Completing the square for Li₄H₅¹⁶⁺ as a centred tetrahedron with a larger concentric tetrahedron

Nucleus 1 (charge 1) is at the origin; nuclei 2–5 (charge 3) are 0.4 from the origin along (1,1,1), (1,−1,−1), (−1,1,−1) and (−1,−1,1); nuclei 6–9 (charge 1) are 0.8 from the origin along (1,1,1), (1,−1,−1), (−1,1,−1) and (−1,−1,1). They are held fixed. An electron in ℝ³, at distances r₁, …, r₉ from them, has H = −½Δ − 1/r₁ − 3/r₂ − 3/r₃ − 3/r₄ − 3/r₅ − 1/r₆ − 1/r₇ − 1/r₈ − 1/r₉ in atomic units. We bound its ground energy E from below by an inequality that holds point by point.

Bounds are rounded outwards (lower ones down, upper ones up), and the proved floor on W also leaves a small margin. Gaps, and the percentages of them closed, come from the printed numbers.

For any real vector field F, ‖∇ψ + Fψ‖² ≥ 0 shows that E is at least the infimum of W = V + ½div F − ½|F|², V being H's potential. With unit vectors uᵢ pointing away from the nuclei, div uᵢ = 2/rᵢ. So F = u₁ + 3u₂ + 3u₃ + 3u₄ + 3u₅ + u₆ + u₇ + u₈ + u₉ cancels V exactly, but reaches |F| = 17 far away and proves only E ≥ −144.5.

The point group Td makes the sites within {2–5} and {6–9} equivalent. The distances are
site | to 1 | to 2–5 | to 6–9
1 | – | 0.4 (×4) | 0.8 (×4)
2 | 0.4 | 0.653 (×3) | 0.4, 1.01 (×3)
6 | 0.8 | 0.4, 1.01 (×3) | 1.31 (×3)

Keep those cusps but let F = Σ fᵢuᵢ weaken with tᵢ = rᵢ/(rᵢ + 0.6). Then V + ½div F = Σ [(fᵢ − Zᵢ)/rᵢ + ½uᵢ·∇fᵢ], Zᵢ being the charges. Tuning the coefficients, and then searching among round ones nearby, gives
f₁ = 1 − 1.5t₁ + 0.3t₁² + 5t₁(t₂+t₃+t₄+t₅) + 1.8t₁(t₆+t₇+t₈+t₉),
f₂ = 3 − 7t₂ − 2.2t₂² + 3.7t₂t₁ + 4.2t₂(t₃+t₄+t₅) + 0.2t₂t₆ − t₂(t₇+t₈+t₉),
f₆ = 1 − 2.8t₆ − 6.9t₆² + 1.1t₆t₁ − 2.3t₆t₂ − 2.5t₆(t₃+t₄+t₅) + 1.7t₆(t₇+t₈+t₉),
and the others by symmetry. Far away every t is 1, so Σ fᵢ = 27 + 4×7.3 + 4×(−12.3) = 7 and W = −24.5. At some nearer points, in floating point, with W from the two rounded columns before it:
point | all tᵢ | all fᵢ | V + ½div F | ½F² | W
midway 1–2 | 0.25 0.25 0.46 0.46 0.46 0.50 0.60 0.60 0.60 | 3.70 2.36 1.28 1.28 1.28 −2.46 −3.60 −3.60 −3.60 | −28.850 | 0.217 | −29.067
midway 2–6 | 0.50 0.25 0.58 0.58 0.58 0.25 0.66 0.66 0.66 | 7.29 2.92 1.87 1.87 1.87 −0.39 −4.90 −4.90 −4.90 | −17.551 | 10.198 | −27.749
midway 2–3 | 0.28 0.35 0.35 0.49 0.49 0.54 0.54 0.61 0.61 | 4.08 2.00 2.00 1.25 1.25 −2.92 −2.92 −3.88 −3.88 | −26.577 | 2.951 | −29.528
midway 2–7 | 0.39 0.46 0.25 0.53 0.53 0.58 0.46 0.64 0.64 | 5.53 1.79 2.63 1.36 1.36 −3.49 −2.08 −4.25 −4.25 | −22.869 | 6.753 | −29.622
midway 6–7 | 0.43 0.40 0.40 0.56 0.56 0.52 0.52 0.65 0.65 | 6.42 2.36 2.36 1.61 1.61 −2.93 −2.93 −4.65 −4.65 | −19.675 | 10.024 | −29.699
At a nucleus W stays finite, but can depend on the direction of approach: −29.58 at 1, −30.07 ± 0.06 at 2 and −26.69 ± 2.85 at 6. The lowest value that a search finds is −30.158, at the distances 0.50, 0.25, 0.66, 0.66, 0.84, 0.44, 0.97, 0.97, 1.2 from the nuclei. Points prove nothing between them, so interval arithmetic covers space, up to symmetry, with about 200000 boxes, and proves W ≥ −30.17 in all of them and beyond. Hence E ≥ −30.17.

W is concave in the coefficients, so tuning them is a convex problem. The proved floors below come from unrounded coefficients, tuned with a penalty on their size and a margin far away to spare boxes; the last column is the optimum without those, on sample points and uncertified. If ten million boxes give no proof, the penalty is raised, and the table counts only the last try. Gaps are measured from the top of −29.6391 ≤ E ≤ −29.6310, which 20 Sturmian shells give in 2.1 s.
terms in fᵢ | coefficients | E ≥ | gap/(−E) | boxes | time | optimum
tᵢ | 3 | −38.8 | 31% | 5000 | 0.8 s | −38.7
up to tᵢ² | 6 | −32 | 8.0% | 300000 | 1.6 s | −31.9
up to tᵢ⁴ | 12 | −30.9 | 4.3% | 1000000 | 5.1 s | −30.7
up to tᵢ², tᵢtⱼ | 16 | −29.88 | 0.84% | 5000000 | 85 s | −29.82
up to tᵢ³, tᵢtⱼ | 19 | −29.88 | 0.84% | 2000000 | 27 s | −29.68
up to tᵢ⁴, tᵢtⱼ, tᵢ²tⱼ, tᵢtⱼ² | 42 | −29.8 | 0.57% | 3000000 | 57 s | −29.64
Row 5's own tuning proved only −29.93, so it shows the floor of an earlier field in its family.

From the optimum −31.9, two more powers of tᵢ close 53% of the gap, and the products tᵢtⱼ instead close 92%. Leaving out one product and its symmetric partners lowers the optimum −29.82 to −29.95 for t₁t₂ (0.4 apart), −29.89 for t₁t₆ (0.8 apart) and −29.86 for t₂t₆ (0.4 apart), but widens the fourth row's optimal gap by under a fifth for t₂t₃ (0.653 apart), t₂t₇ (1.01 apart) or t₆t₇ (1.31 apart).